A lower bound on the ²P energy of Hf⁶⁷⁺, starting from three moments of the distance between electrons

In Hf⁶⁷⁺, N = 5 electrons move around a fixed nucleus of charge Z = 72. In atomic units their nonrelativistic Hamiltonian is H = Σ h_i + Σ 1/r_ij, with h = −½∇² − Z/r and the second sum over the 10 pairs. We bound E, the lowest energy with total spin S = 1/2, orbital angular momentum L = 1 and even parity, in the continuum and not just in a basis set. H conserves those and the z components of S and L, so we fix them all. States and levels of H always mean those of this sector. Working is shown rounded, but the final bounds have been verified in interval arithmetic from the exact integrals. Bounds on E are rounded outwards, and the windows between them come from the printed numbers. Some other working uses unrounded values, so its last digits may not match, and a number printed as zero may only be small.

Shells and pairs
The levels of h are −Z²/2n², which is −2592 for the K shell (1s) and −648 for the L shell (2s and 2p). Call everything orthogonal to them external, or X. There h ≥ −Z²/18 = −288.0. The lowest occupation of the shells is K²L³, with a one-electron energy of −(11/8)Z² = −7128. Its only ²P term comes from the configuration 1s² 2s 2p².

The mean of any function of r₁₂ in a pair state is a combination of the direct and exchange radial integrals F^k and G^k of its k-th Legendre component. For Z = 1 these are:
integral | r₁₂ | 1/r₁₂ | 1/r₁₂²
F⁰(1s,1s) | 35/16 | 5/8 | 2/3
F⁰(1s,2s) | 1007/162 | 17/81 | 0.09007
G⁰(1s,2s) | −896/19683 | 16/729 | 512/10935
F⁰(1s,2p) | 2549/486 | 59/243 | 0.08833
G¹(1s,2p) | −896/2187 | 112/2187 | 256/3645
F⁰(2s,2s) | 2167/256 | 77/512 | 4/105
F⁰(2s,2p) | 2001/256 | 83/512 | 17/420
G¹(2s,2p) | −837/256 | 45/512 | 3/56
F⁰(2p,2p) | 1815/256 | 93/512 | 11/210
F²(2p,2p) | −165/256 | 45/512 | 2/21

They scale as 1/Z, Z and Z². Here are the pair states at Z = 72, with the mean number of pairs that the ²P term has in each.
pair | number | integrals | ⟨r₁₂⟩ | ⟨1/r₁₂⟩ | ⟨1/r₁₂²⟩
1s² ¹S | 1 | F⁰ | 0.03038 | 45.00 | 3456
1s2s ¹S | 1/2 | F⁰ + G⁰ | 0.08570 | 16.69 | 709.6
1s2s ³S | 3/2 | F⁰ − G⁰ | 0.08697 | 13.53 | 224.2
1s2p ¹P° | 1 | F⁰ + (1/3)G¹ | 0.07095 | 18.71 | 579.3
1s2p ³P° | 3 | F⁰ − (1/3)G¹ | 0.07474 | 16.25 | 336.5
2s² ¹S | 0 | F⁰ | 0.1176 | 10.83 | 197.5
2s2p ¹P° | 3/2 | F⁰ + (1/3)G¹ | 0.09342 | 13.78 | 302.4
2s2p ³P° | 1/2 | F⁰ − (1/3)G¹ | 0.1237 | 9.562 | 117.3
2p² ¹S | 0 | F⁰ + (2/5)F² | 0.09489 | 15.61 | 469.0
2p² ³P | 1 | F⁰ − (1/5)F² | 0.1003 | 11.81 | 172.8
2p² ¹D | 0 | F⁰ + (1/25)F² | 0.09811 | 13.33 | 291.3
The pairs 2s² ¹S and 2p² ¹S have the same symmetry. The element between them, −G¹(2s,2p)/√3, is 0.02622 for r₁₂ and −3.654 for 1/r₁₂.

The upper bound
Summed over the pairs, the repulsion is 45.00 + (1/2)·16.69 + (3/2)·13.53 + 18.71 + 3·16.25 + (3/2)·13.78 + (1/2)·9.562 + 11.81 = 178.4, so the hydrogenic state has the energy −6949.6. With Z − q in place of Z in its orbitals, it has −(11/8)(Z² − q²) + 2.477(Z − q). That is least at q = 0.901, and gives E ≤ −6950.7. Hydrogenic orbitals with the separate charges 71.6 for 1s, 70.5 for 2s and 69.8 for 2p, made orthogonal in order of n, give E ≤ −6951.4.

A first lower bound
Bazley's inequality says that 1/r₁₂ ≥ Π(Π r₁₂ Π)⁻¹Π for any projector Π on pair states. For each pair we may choose Π according to where the other electrons are, since that commutes with everything that acts on the pair. Take Π to project on the KK, KL or LL pair states, whichever makes the number of K electrons 2. The resulting Hamiltonian conserves the occupation of the shells. With two K electrons, each pair within the K and L shells keeps a repulsion of 1/⟨r₁₂⟩. The exception is 2s² ¹S with 2p² ¹S, whose 2 × 2 matrix has to be inverted. That gives them 9.064 and 11.23, with −2.504 between them. All other pairs keep nothing.

In K²L³ the repulsion kept is 32.91 + (1/2)·11.67 + (3/2)·11.50 + 14.09 + 3·13.38 + (3/2)·10.70 + (1/2)·8.084 + 9.974 = 140.3, which gives an energy of −6987.7. In K²L²X, the K and L electrons must have spin 0 or 1. Of such terms, 1s² 2s² with 1s² 2p² ¹S keeps the least repulsion, 32.91 + 11.67 + 3·11.50 + 9.064 = 88.1 in 1s² 2s², likewise 98.4 in 1s² 2p², and −2.5 between them. The lower eigenvalue of that matrix is 87.6. In the same way, each other occupation that occurs in the sector has a floor under its energy.
occupation | one-electron energy ≥ | lowest term | repulsion kept | floor
K²L²X | −6768.0 | 1s² 2s² with 1s² 2p² ¹S | 87.6 | −6680.4
K²LX² | −6408.0 | 1s² 2s ²S | 56.0 | −6352.0
KL⁴ | −5184.0 | – | 0 | −5184.0
KL³X | −4824.0 | – | 0 | −4824.0
KL²X² | −4464.0 | – | 0 | −4464.0
L⁵ | −3240.0 | – | 0 | −3240.0
L⁴X | −2880.0 | – | 0 | −2880.0
L³X² | −2520.0 | – | 0 | −2520.0
Of the remaining occupations that symmetry doesn't rule out, K²X³ has the lowest floor, −6015.1.
Every floor is higher, so E ≥ −6987.7.

Spending the spare energy
The other occupations have energy to spare, and we can trade it for more repulsion in the lowest one. Write V = 1/r₁₂, W = Π(Π r₁₂ Π)⁻¹Π and Q = 1 − Π. Bazley's inequality loses Δ = ΠVΠ − W. For any operator Y, expanding (1 − r₁₂Y)†V(1 − r₁₂Y) ≥ 0 gives V ≥ Y + Y† − Y†r₁₂Y. With Y = (1 − τ)W + τVΠ, that is V ≥ ΠVΠ − (1 − τ)²Δ + τ(QVΠ + ΠVQ). The last term takes the pair out of Π, and we remove it by completing a square with any κ > 0:
V ≥ ΠVΠ − (1 − τ)²Δ − τ²σ²/κ − κQ, where σ² = ΠV²Π − (ΠVΠ)².
The best τ is Δκ/(Δκ + σ²), which recovers τΔ. In return, a pair that is outside Π now attracts with strength κ. We use this only where the other electrons' shells are those of K²L³ less a pair in Π, with its own κ and τ for KK, KL and LL pairs, and keep Bazley's inequality elsewhere.

For example, 1s2p ³P° has Δ = 16.25 − 1/0.07474 = 2.87 and σ² = 336.5 − 16.25² = 72.4. For small κ a class of pairs recovers about κΔ²/σ². Q can be divided as well. Let a pair with both electrons external pay κ′ in place of κ. If σ′² is the share of σ² that comes from such states, then σ²/κ becomes (σ² − σ′²)/κ + σ′²/κ′. Finding σ′² takes further exact integrals, beyond the three moments. Summed over the pairs:
pairs | Δ | σ² | σ′² | Δ²/σ²
KK | 12.1 | 1431 | 993 | 0.10
KL | 18.8 | 724 | 268 | 0.49
LL | 7.19 | 215 | 123 | 0.24

Each other occupation pays for every pair whose removal leaves the same shells as removing a pair from K²L³. Its spare energy, the height of its floor above −6987.7, has to cover both that payment and the gain in the bound.
occupation | spare energy | payment
K²L²X | 307.3 | 2κ_KL + 2κ_LL
K²LX² | 635.7 | κ′_LL
KL⁴ | 1804 | 4κ_KK + 6κ_KL
KL³X | 2164 | κ_KK + 3κ_KL
KL²X² | 2524 | κ′_KL
L⁵ | 3748 | 10κ_KK
L⁴X | 4108 | 4κ_KK
L³X² | 4468 | κ′_KK

The occupation with the least to spare for each payment is K²L²X. A unit of its spare energy buys at first 0.49/2 = 0.24 from KL pairs or 0.24/2 = 0.12 from LL pairs, if κ′ = κ. It pays nothing for KK pairs, so only the other occupations limit κ_KK. We optimize the prices in several forms, to two digits, and note which occupation has the least left over.
form | κ_KK | κ_KL | κ_LL | κ′_KK | κ′_KL | κ′_LL | least left over | gain
all equal | 71 | 71 | 71 | 71 | 71 | 71 | K²L²X | 21.8
only KK pairs | 370 | 0 | 0 | 370 | 0 | 0 | L⁵ | 9.2
only KK and KL pairs | 230 | 140 | 0 | 230 | 140 | 0 | K²L²X | 22.7
only KK and LL pairs | 370 | 0 | 140 | 370 | 0 | 140 | K²L²X | 15.1
κ′ = κ in each class | 310 | 89 | 51 | 310 | 89 | 51 | K²L²X | 26.4
all free | 300 | 94 | 44 | 4400 | 2400 | 600 | K²L²X | 30.9

The proof
KK pairs: σ²/κ is 438/300 + 993/4400 = 1.69, so take τ = 0.88 ≈ 12.1/(12.1 + 1.69). The loss is 0.12²·12.1 + 0.88²·1.69 = 1.48.
KL pairs: σ²/κ is 456/94 + 268/2400 = 4.96, so take τ = 0.79 ≈ 18.8/(18.8 + 4.96). The loss is 0.21²·18.8 + 0.79²·4.96 = 3.92.
LL pairs: σ²/κ is 92.3/44 + 123/600 = 2.30, so take τ = 0.76 ≈ 7.19/(7.19 + 2.30). The loss is 0.24²·7.19 + 0.76²·2.30 = 1.74.
So K²L³ keeps a repulsion of 178.4 − 7.2 = 171.2, for an energy of −6956.8. After paying, the lowest other floors are −6680.4 − 2·94 − 2·44 = −6956.4 for K²L²X, −6352.0 − 600 = −6952.0 for K²LX² and −5184.0 − 4·300 − 6·94 = −6948.0 for KL⁴.

Result
−6956.8 ≤ E ≤ −6951.4. The window of 5.4 is 3.0% of the hydrogenic state's repulsion, where Bazley's inequality alone left 36.3. For comparison, we try the hydrogenic states of six other terms, each at its best q. Two come out below our window, and the higher of those is 1s² 2s 2p² ⁴P. It has a repulsion of 2.390Z, so with q = 0.869 its energy is at most −6956.9. That proves that the lowest ²P state lies at least 0.1 above the lowest ⁴P state.